Glauber dynamics of a lattice gas on the two-leg ladder

Every site of the two-leg ladder (each site has 2 leg bonds and 1 rung bond) has a particle (●) or none (○). A configuration's weight has a factor 2 per leg bond with both ends occupied, 0 per rung bond with both ends occupied and 3 per particle. At rate 1 each site is redrawn given the rest. Bound the generator's least nonzero decay rate Δ, for all large periodic systems whose length is a multiple of 6 cells.

All bounds and ranges are rounded outwards (lower limits down, upper ones up). The percentage width comes from the printed bounds.

Dobrushin's bound. A one-site difference between two coupled copies heals at rate 1. It spreads to a neighbour no faster than its influence, the total variation by which it changes that neighbour's law. So Δ ≥ 1 − Σ influence. Throughout, outside neighbours are treated as independent, even if shared or adjacent, which only adds cases. A site's law, as one neighbour (the partner) changes, with one row for each value of its odds:
other neighbours | odds ●:○ without the partner | P(●) if the partner is ●, ○ | influence
leg bond:
leg ●, rung ● | 0:1 | 0, 0 | 0
leg ●, rung ○ | 6:1 | 12/13, 6/7 | 6/91
leg ○, rung ○ | 3:1 | 6/7, 3/4 | 3/28
rung bond:
leg ●● | 12:1 | 0, 12/13 | 12/13
leg ●○ | 6:1 | 0, 6/7 | 6/7
leg ○○ | 3:1 | 0, 3/4 | 3/4
Here 1 − (2·3/28 + 1·12/13) is about −0.14, so it fails.

Pairs. Minus the generator is a sum H of projectors hₓ = 1 − (conditional average over site x), which commute unless adjacent, so H² ≥ H + Σ{h,h′} over bonds. Also {h,h′} ≥ −c(h + h′), with c the two sites' maximal correlation given the rest. The largest distinct values:
bond | their odds without each other | joint weights | c²
leg | 3:1, 3:1 | [[18,3], [3,1]] | 9²/(21·4·21·4) = 9/784
rung | 12:1, 12:1 | [[0,12], [12,1]] | 144²/(12·13·12·13) = 144/169
So the largest c on each bond equals the largest influence, and this gains nothing on Dobrushin.

Clusters. A semidefinite program shares the products in H² among the bonds and the connected sets of k sites, so that each set's Σb{h,h′} + Σah is ≥ 0 for every boundary. Then Δ ≥ 1 − Σa, summed over the sets that contain a site.
k | shapes | boundary cases | Δ ≥ (each a constant) | Δ ≥ (each a depends on the neighbours) | unknowns in the latter | seconds
2 | 2 | 11 | fails (≈ −0.14) | fails (≈ −0.047) | 7 | 0.01
3 | 2 | 40 | fails (≈ −0.038) | 0.0213 | 30 | 0.03
4 | 5 | 113 | 0.0399 | 0.0603 | 73 | 0.2
5 | 6 | 316 | 0.0430 | 0.0628 | 158 | 2
Without the positive products of non-neighbours, k = 5 gives 0.0580.

Upper bound. Δ ≤ ⟨H²⟩/⟨H⟩ for any test function. Take Σεₓuₓ, with u = 1, 0 on ●, ○ and ε changing sign across rung bonds only. With dₓ = hₓuₓ, the ratio is 1 + 2Σ_bonds Re(ε*ε′)⟨dd′⟩/Σ_sites |ε|²⟨d²⟩. Each average lies between its extremes over all boundary conditions of a surrounding patch:
patch | ⟨d²⟩ | ⟨dd′⟩ leg | ⟨dd′⟩ rung | Δ ≤
6 sites (0.01 s) | 0.0589 to 0.0633 | −0.00532 to −0.00183 | 0.0507 to 0.0524 | 0.142
10 sites (0.02 s) | 0.0609 to 0.0622 | −0.003 to −0.00283 | 0.0513 to 0.0515 | 0.0843
14 sites (0.02 s) | 0.0614 to 0.0619 | −0.00295 to −0.0029 | 0.05142 to 0.05144 | 0.0757
20 sites (0.6 s) | 0.0616 to 0.0618 | −0.002929 to −0.002923 | 0.051431 to 0.051433 | 0.0732
Per cell, the last is 1 + (−4·0.002923 − 2·0.051431)/(2·0.0618). So 0.0628 ≤ Δ ≤ 0.0732, a width of 14% of the upper bound.